An electron in a layer with a magnetic field: local-energy bounds

In effective atomic units, H = −½ d²/dz² + 0.03125(z − 1.5)² acts in the 1D continuum region 0 < z < 3, with ψ = 0 on both walls. A magnetic field B = 0.25 lies in the plane of the walls, and the momentum along them centres its parabola at z = 1.5. Bound E, the lowest level, from both sides.

Bounds, including intermediate ones, are rounded outwards (lower ones down, upper ones up). Gaps and shortfalls come from the printed numbers.

Since 9/128 − 0.09375z + 0.03125z² ≥ 0, and the lowest level without it is at least 0.5483, E ≥ 0.5483.

Put z = 3x and write ψ = f(x). On 0 < x < 1,
  Hf = [−64f″ + (81 − 324x + 324x²)f]/1152.
The boundary conditions are f(0) = 0 and f(1) = 0. If f > 0 inside, E lies between the extremes of the local energy e = Hf/f (Barta). For e to stay finite, f needs f″(0) = 0 and f″(1) = 0.

Degree 4 allows:
  f = x(1 − x)(1 + x − x²) = x − 2x³ + x⁴,
  f′ = 1 − 6x² + 4x³,
  f″ = −12x + 12x²,
  1152·Hf = 849x − 1092x² + 162x³ + 729x⁴ − 972x⁵ + 324x⁶,
  e = (283 − 81x − 27x² + 216x³ − 108x⁴)/(384 + 384x − 384x²).
Expand both polynomials in x^j(1 − x)^(4 − j):
j | numerator | denominator | ratio
0 | 283 | 384 | 0.737
1 | 1051 | 1920 | 0.547
2 | 1428 | 3072 | 0.465
3 | 1051 | 1920 | 0.547
4 | 283 | 384 | 0.737
The denominators are positive, so f has no other zero and e is a weighted mean of the ratios. Rows 2 and 0, rounded outwards, prove 0.464 ≤ E ≤ 0.737. Subdivision sharpens that to 0.533 ≤ E ≤ 0.737, with e least near x = 0.50.

Degree 6 does better:
  f = x(1 − x)(2 + 2x − x² − 2x³ + x⁴) = 2x − 3x³ − x⁴ + 3x⁵ − x⁶,
  f′ = 2 − 9x² − 4x³ + 15x⁴ − 6x⁵,
  f″ = −18x − 12x² + 60x³ − 30x⁴,
  1152·Hf = 1314x + 120x² − 3435x³ + 2811x⁴ − 405x⁵ − 1377x⁶ + 1296x⁷ − 324x⁸,
  e = (438 + 478x − 667x² + 270x³ + 135x⁴ − 324x⁵ + 108x⁶)/(768 + 768x − 384x² − 768x³ + 384x⁴).
Expand both polynomials in x^j(1 − x)^(6 − j):
j | numerator | denominator | ratio
0 | 438 | 768 | 0.5703
1 | 3106 | 5376 | 0.5778
2 | 8293 | 14976 | 0.5538
3 | 11142 | 20736 | 0.5373
4 | 8293 | 14976 | 0.5538
5 | 3106 | 5376 | 0.5778
6 | 438 | 768 | 0.5703
Rows 3 and 1 prove 0.5373 ≤ E ≤ 0.5778. Subdivision sharpens that to 0.5528 ≤ E ≤ 0.5716, with e least near x = 0.50.

The next level is Δ ≈ 1.66 higher. Polynomials fitted to flatten e about a numerical solution's energy, checked exactly, give:
degree | lower | upper | gap/Δ | seconds
6 | 0.5530 | 0.5625 | 0.0057 | 0.01
8 | 0.55735 | 0.55761 | 1.6e-4 | 0.01
10 | 0.5574717 | 0.5574769 | 3.1e-6 | 0.02
12 | 0.557474257 | 0.557474339 | 4.9e-8 | 0.03

At E ≈ 0.5575 the eigenfunction's series begins x − 1.46x³ − 0.422x⁴ + 0.894x⁵, and f/2 begins x − 1.5x³ − 0.5x⁴ + 1.5x⁵. The printed f of degree 6 has ⟨z⟩ ≈ 1.500, against 1.500 for the eigenfunction (both uncertified). Its bounds are 0.011 Δ apart, while its mean energy is only 3.2e-6 Δ above E (from unrounded values). The comparison bound falls short of the best upper bound by 0.0055 Δ (potential's minimum).

Local-energy bounds on the same level as the outer wall moves:
outer wall's z | lower | upper
2.1 | 1.1297 | 1.1298
2.7 | 0.6850 | 0.6851
3 | 0.5574 | 0.5575
3.9 | 0.3457 | 0.3458